From DQG towards DQG+T1+T2, one inequality at a time: singlet FVO, (8e, 8o)

The model geometry, chosen for the singlet, is Cs, with these bond lengths in Å: V–O 1.57; V–F 1.75. Angle: F–V–O 117°. H is the Coulomb Hamiltonian of 8 electrons in the 8 natural orbitals of a ¹A″ CASSCF/def2-SVP solution, with 16 inner orbitals (13 a′, 3 a″) kept full. This finite model is defined by its integrals in double precision, and its lower bounds say nothing about the continuum.

Orbitals (Cs labels; main atomic weights):
1 (a′): π(V–O); O 2p 81%, V 3d 18%
2 (a″): π(V–O); O 2p 79%, V 3d 20%
3 (a′): σ(V–O); O 2p 72%, V 3d 27%
4 (a′), 5 (a″): V 3d
6 (a′): σ*(V–O); V 3d 58%, O 2p 22%, non-valence 14%
7 (a″): π*(V–O); V 3d 62%, O 2p 18%, non-valence 19%
8 (a′): π*(V–O); V 3d 61%, O 2p 16%, non-valence 20%

The determinant Φ with occupations |22202000⟩ lies at −1116.8656 hartree. E is H's lowest singlet eigenvalue, in millihartree (mEh) from there, and −E will be called the correlation energy. Starting from the DQG lower bound, how much does each short violated inequality of type T1 or T2 buy?

Energy bounds are rounded outwards (lower ones down, upper ones up). The gaps and percentages that follow come from the printed numbers.

⟨H⟩ is linear in the one- and two-electron density matrices (the moments), so its minimum under conditions that every state obeys is a lower bound, here certified in interval arithmetic. The minimizing moments are called the optimum. With annihilators a, occupations n = a†a and their total N, ⟨B†B⟩ ≥ 0 for any linear combination B of monomials aa (D), a†a† (Q) or a†a (G). For aaa (T1) or a†aa (T2), the three-electron terms cancel in ⟨B†B + BB†⟩ ≥ 0. The moments are spin-invariant, and obey the sum rules ⟨X(N − 8)⟩ = ⟨XS_z⟩ = 0 for X = 1 or a†a.

Full CI (864 ¹A″ functions) gives a state Ψ with the leading weights |22211000⟩ 0.923, |21111110⟩ 0.015, |12111101⟩ 0.014, |11211011⟩ 0.013, |22011200⟩ 0.0097, |20211020⟩ 0.0087 and occupations 1.950, 1.947, 1.942, 1.001, 1.000, 0.057, 0.053, 0.050. By symmetry Φ has no weight in it, so the correlation energy here includes a change of configuration. Another singlet lies at most about 0.36 mEh higher, so an optimum may resemble a mixture of states more than Ψ. Ψ proves E ≤ −171.828 and is numerically exact, so a lower bound's gap to that is its own slack. DQG gives E ≥ −182.84, a gap of 6.4% of the correlation energy, and DQG+T1+T2 gives E ≥ −173.113 (0.75%, in 7.7 s). Each step below finds a few monomials that expose a violation in the last optimum, imposes the condition on all their combinations (a small block of its matrix), and minimizes again. Progress is given as a share of the way from DQG to DQG+T1+T2. Moments are uncertified, and those of the DQG optimum include the occupations 1.941, 1.935, 1.934, 0.961, 1.041, 0.065, 0.064, 0.059.

Step 1. The optimum violates T1 on orbitals 4, 5 [V 3d] and 7 [π*(V–O)]. For B = a₇↓a₅↑a₄↑ (braces are anticommutators), {B†, B} = n₄↑n₅↑n₇↓ + (1−n₄↑)(1−n₅↑)(1−n₇↓) = 1 − n₄↑ − n₅↑ − n₇↓ + n₄↑n₅↑ + n₄↑n₇↓ + n₅↑n₇↓ has the mean 0.001 in Ψ, but −0.007 in that optimum. Then E ≥ −182.47, up by 0.37, and 3.8% of the way.

Step 2. The optimum violates T1 on orbitals 4, 5 [V 3d] and 6 [σ*(V–O)]. For B = a₆↓a₅↑a₄↑, {B†, B} = n₄↑n₅↑n₆↓ + (1−n₄↑)(1−n₅↑)(1−n₆↓) = 1 − n₄↑ − n₅↑ − n₆↓ + n₄↑n₅↑ + n₄↑n₆↓ + n₅↑n₆↓ has the mean 0.001 in Ψ, but −0.004 in that optimum. Then E ≥ −182.33, up by 0.14, and 5.2% of the way.

Step 3. The optimum violates T1 on orbitals 4, 5 [V 3d] and 8 [π*(V–O)]. For B = a₈↓a₅↑a₄↑, {B†, B} = n₄↑n₅↑n₈↓ + (1−n₄↑)(1−n₅↑)(1−n₈↓) = 1 − n₄↑ − n₅↑ − n₈↓ + n₄↑n₅↑ + n₄↑n₈↓ + n₅↑n₈↓ has the rounded mean 0.000 in Ψ, but −0.004 in that optimum. Then E ≥ −182.21, up by 0.12, and 6.5% of the way.

Step 4. The optimum violates T2 on orbitals 3 [σ(V–O)], 4 [V 3d] and 6 [σ*(V–O)]. Take B₁ = a†₆↓a₆↑a₄↑ and B₂ = a†₄↓a₆↑a₃↑.
rounded mean of | Ψ | after step 3
{B₁†, B₁} = n₄↑n₆↑(1−n₆↓) + (1−n₄↑)(1−n₆↑)n₆↓ = n₆↓ + n₄↑n₆↑ − n₄↑n₆↓ − n₆↑n₆↓ | 0.016 | 0.014
{B₂†, B₂} = n₃↑(1−n₄↓)n₆↑ + (1−n₃↑)n₄↓(1−n₆↑) | 0.001 | 0.000
{B₁†, B₂} = −[n₆↑ + (1−n₆↑)]a†₄↑a†₄↓a₆↓a₃↑ = −a†₄↑a†₄↓a₆↓a₃↑ | 0.000 | 0.009
In the last column B₂ has a mean square of about zero, which by Cauchy–Schwarz leaves no room for such a cross term. For B = B₁ − 2B₂, ⟨B†B + BB†⟩ = 0.014 + 4×0.000 − 4×0.009 = −0.022, against 0.020 in Ψ. Then E ≥ −182.19, up by 0.02, and 6.7% of the way.

Step 5. The optimum violates T2 on orbitals 3 [σ(V–O)], 5 [V 3d] and 6 [σ*(V–O)]. Take B₁ = a†₃↓a₅↑a₃↑ and B₂ = a†₅↓a₆↑a₃↑.
rounded mean of | Ψ | after step 4
{B₁†, B₁} = n₃↑(1−n₃↓)n₅↑ + (1−n₃↑)n₃↓(1−n₅↑) = n₃↓ − n₃↑n₃↓ + n₃↑n₅↑ − n₃↓n₅↑ | 0.016 | 0.015
{B₂†, B₂} = n₃↑(1−n₅↓)n₆↑ + (1−n₃↑)n₅↓(1−n₆↑) | 0.001 | −0.002
{B₁†, B₂} = [n₃↑ + (1−n₃↑)]a†₅↑a†₅↓a₆↑a₃↓ = a†₅↑a†₅↓a₆↑a₃↓ | 0.000 | 0.010
The last column's −0.002 for B₂ is already impossible, and the cross term makes it worse. For B = B₁ − 2B₂, ⟨B†B + BB†⟩ = 0.015 − 4×0.002 − 4×0.010 = −0.033, against 0.020 in Ψ. Then E ≥ −182.09, up by 0.10, and 7.7% of the way.

Step 6. The optimum violates T1 on orbitals 3 [σ(V–O)], 4 [V 3d] and 6 [σ*(V–O)]. For B = a₆↑a₄↑a₃↑, {B†, B} = n₃↑n₄↑n₆↑ + (1−n₃↑)(1−n₄↑)(1−n₆↑) = 1 − n₃↑ − n₄↑ − n₆↑ + n₃↑n₄↑ + n₃↑n₆↑ + n₄↑n₆↑ has the mean 0.001 in Ψ, but −0.003 in that optimum. Then E ≥ −182.08, up by 0.01, and 7.8% of the way.

Step 7. The optimum violates T1 on orbitals 1, 2 [π(V–O)], 4, 5 [V 3d] and 7, 8 [π*(V–O)]. Take B₁ = a₇↑a₅↑a₁↑, B₂ = a₈↑a₅↑a₂↑ and B₃ = a₇↑a₄↑a₂↑.
rounded mean of | Ψ | after step 6
{B₁†, B₁} = n₁↑n₅↑n₇↑ + (1−n₁↑)(1−n₅↑)(1−n₇↑) = 1 − n₁↑ − n₅↑ − n₇↑ + n₁↑n₅↑ + n₁↑n₇↑ + n₅↑n₇↑ | 0.021 | 0.025
{B₂†, B₂} = n₂↑n₅↑n₈↑ + (1−n₂↑)(1−n₅↑)(1−n₈↑) | 0.021 | 0.021
{B₃†, B₃} = n₂↑n₄↑n₇↑ + (1−n₂↑)(1−n₄↑)(1−n₇↑) | 0.001 | 0.000
{B₁†, B₂} = [n₅↑ + (1−n₅↑)]a†₁↑a†₇↑a₈↑a₂↑ = a†₁↑a†₇↑a₈↑a₂↑ | −0.020 | −0.022
{B₁†, B₃} = [n₇↑ + (1−n₇↑)]a†₁↑a†₅↑a₄↑a₂↑ = a†₁↑a†₅↑a₄↑a₂↑ | 0.000 | −0.004
{B₂†, B₃} = [n₂↑ + (1−n₂↑)]a†₅↑a†₈↑a₇↑a₄↑ = a†₅↑a†₈↑a₇↑a₄↑ | 0.000 | −0.006
For B = B₁ + B₂ + B₃, the last column gives ⟨B†B + BB†⟩ = 0.025 + 0.021 + 0.000 − 2×0.022 − 2×0.004 − 2×0.006 = −0.018, against 0.003 in Ψ. Then E ≥ −182.01, up by 0.07, and 8.5% of the way.

Step 8. The optimum violates T1 on orbitals 4, 5 [V 3d] and 7 [π*(V–O)]. For B = a₇↑a₅↑a₄↑, {B†, B} = n₄↑n₅↑n₇↑ + (1−n₄↑)(1−n₅↑)(1−n₇↑) = 1 − n₄↑ − n₅↑ − n₇↑ + n₄↑n₅↑ + n₄↑n₇↑ + n₅↑n₇↑ has the rounded mean 0.000 in Ψ, but −0.002 in that optimum. Then E ≥ −181.94, up by 0.07, and 9.3% of the way.

Some later steps, taken in the same way:
step | type | the block's lowest eigenvalue | E ≥ | of the way | gap over −E
10 | T2 | −0.0025 | −181.88 | 9.9% | 5.9%
15 | T1 | −0.0024 | −181.70 | 12% | 5.7%
20 | T1 | −0.0033 | −181.59 | 13% | 5.7%
30 | T2 | −0.0015 | −181.42 | 15% | 5.6%
40 | T2 | −0.0018 | −181.30 | 16% | 5.5%

At step 10, withdrawing the block of step 1, 2, 3, 4, 5, 6, 7 or 8 would cost 0.09, 0.07, 0.08, 0.11, 0.11, 0.01, 0.07 or 0.09 mEh. After step 40, the whole matrices still have an eigenvalue of −0.015 in T1 and −0.021 in T2.